A strict-correlation bound on the ground state of five electrons hopping on 9 sites in a row

A finite lattice model has five spin-½ electrons, at most two per site. The sites are at A 0, B 1, C 2, D 3, E 4, F 5, G 6, H 7, J 8. The screened pair energy 100 exp(−r/2)/r is rounded to w = 61, 18, 7, 3, 2, 1, 0, 0 at distances r = 1, 2, 3, 4, 5, 6, 7, 8. A pair on one site has w = 120. An attraction −w to J (−120 on the site itself) gives the rounded site energies v = A 0, B 0, C −1, D −2, E −3, F −7, G −18, H −61, J −120. With n_i counting the particles on site i, the Hamiltonian is Ĥ = T + Σ v_i n_i + W, where W is the total repulsion and T hops with amplitude −t = −5 along the bonds AB, BC, CD, DE, EF, FG, GH, HJ. E₀ is its lowest eigenvalue.

Bounds are rounded outwards (lower ones down, upper ones up). Gaps come from the printed numbers.

The pair energies are
    A   B   C   D   E   F   G   H   J
A 120  61  18   7   3   2   1   0   0
B     120  61  18   7   3   2   1   0
C         120  61  18   7   3   2   1
D             120  61  18   7   3   2
E                 120  61  18   7   3
F                     120  61  18   7
G                         120  61  18
H                             120  61
J                                 120

Upper bounds. Without hopping, a best configuration (list of occupied sites) is ACFJJ, with repulsion 18 + 2 + 0 + 0 + 7 + 1 + 1 + 7 + 7 + 120 = 163 and site energy −248, so E₀ ≤ −85. A trial vector from diagonalizing 3024 states of least |S_z| gives E₀ ≤ −99.13, with ⟨n⟩ = A 0.93, B 0.07, C 0.41, D 0.55, E 0.08, F 0.63, G 0.32, H 0.13, J 1.87 (rounding makes them total 4.99). Gaps are relative to the 14.13 that hopping gains.

Lower bounds. For any potential u, Ĥ = (T + Σ (v_i + u_i) n_i) + (W − Σ u_i n_i). The first part describes free fermions, and is at least the sum of its lowest filled levels, which are rounded down here. The second is classical, and is at least its minimum over the 882 configurations.
1. Take u = 0. The filled levels sum to −2·120.43 − 2·61.17 − 19.67 = −382.87. The classical minimum is 83, at ACEGJ. So E₀ ≥ −299.87 (gap 1421%).
2. Take u = −v, which leaves bare hopping. The filled levels sum to −2·9.52 − 2·8.10 − 5.88 = −41.12. The classical minimum is 163 − 248 = −85, at ACFJJ (tied with ADGJJ). So E₀ ≥ −126.12 (gap 191%).
3. Take the mean field of the trial occupations, Σ_{j≠i} w_ij ⟨n_j⟩ + 60⟨n_i⟩, rounded and shifted: u = (0, 26, 15, 15, 27, 19, 34, 83, 59). The filled levels sum to −2·61.31 − 2·1.00 + 6.27 = −118.35. The classical minimum is 113 − 184 = −71, at ACEHJ (tied with BDFHJ). So E₀ ≥ −189.35 (gap 638%).
4. Maximize over u, which is Kohn–Sham theory with the strictly correlated functional, and round: u = (0, 12, 6, 8, 10, 13, 23, 68, 115). The filled levels sum to −2·7.16 − 2·3.26 − 2.05 = −22.89. The classical minimum is 113 − 199 = −86, at ACEHJ (tied with ACFHJ, ACFJJ, ADFHJ, ADFJJ, ADGJJ, BDFJJ, BDGJJ and BEGJJ). So E₀ ≥ −108.89 (gap 69%).

Before u is rounded, mixtures of the free ground states and of the classical minima share one density, A 0.77, B 0.23, C 0.42, D 0.42, E 0.39, F 0.43, G 0.34, H 0.32, J 1.68 (uncertified). The determinant of the filled levels is itself a trial state, with energy at most −46.6, which is worse than not hopping at all. The gap of 9.76 has two sources: the trial vector lies 7.33 above step 4's sum of levels and 2.43 above its classical minimum. Eight of the vector's likeliest configurations are
configuration | repulsion W | Σu | W − Σu above its minimum | probability
ADFJJ | 165 | 251 | 0 | 0.251
ACFJJ | 163 | 249 | 0 | 0.237
ADGJJ | 175 | 261 | 0 | 0.187
ACGJJ | 180 | 259 | 7 | 0.073
ACFHJ | 116 | 202 | 0 | 0.048
ADFHJ | 118 | 204 | 0 | 0.046
ACEJJ | 167 | 246 | 7 | 0.030
BDFJJ | 177 | 263 | 0 | 0.025

Changing the hopping, with u optimized anew and each gap relative to that hopping's gain:
t | E₀ ≥, with u = 0 | E₀ ≥, best u | E₀ ≤ | gap
1 | −297.2 | −87.89 | −86.47 | 97%
3 | −298.1 | −97.20 | −92.02 | 74%
5 | −299.9 | −108.89 | −99.13 | 69%
10 | −308.1 | −142.59 | −121.06 | 60%
30 | −380.9 | −292.04 | −237.83 | 35%
100 | −877.6 | −832.49 | −750.33 | 12%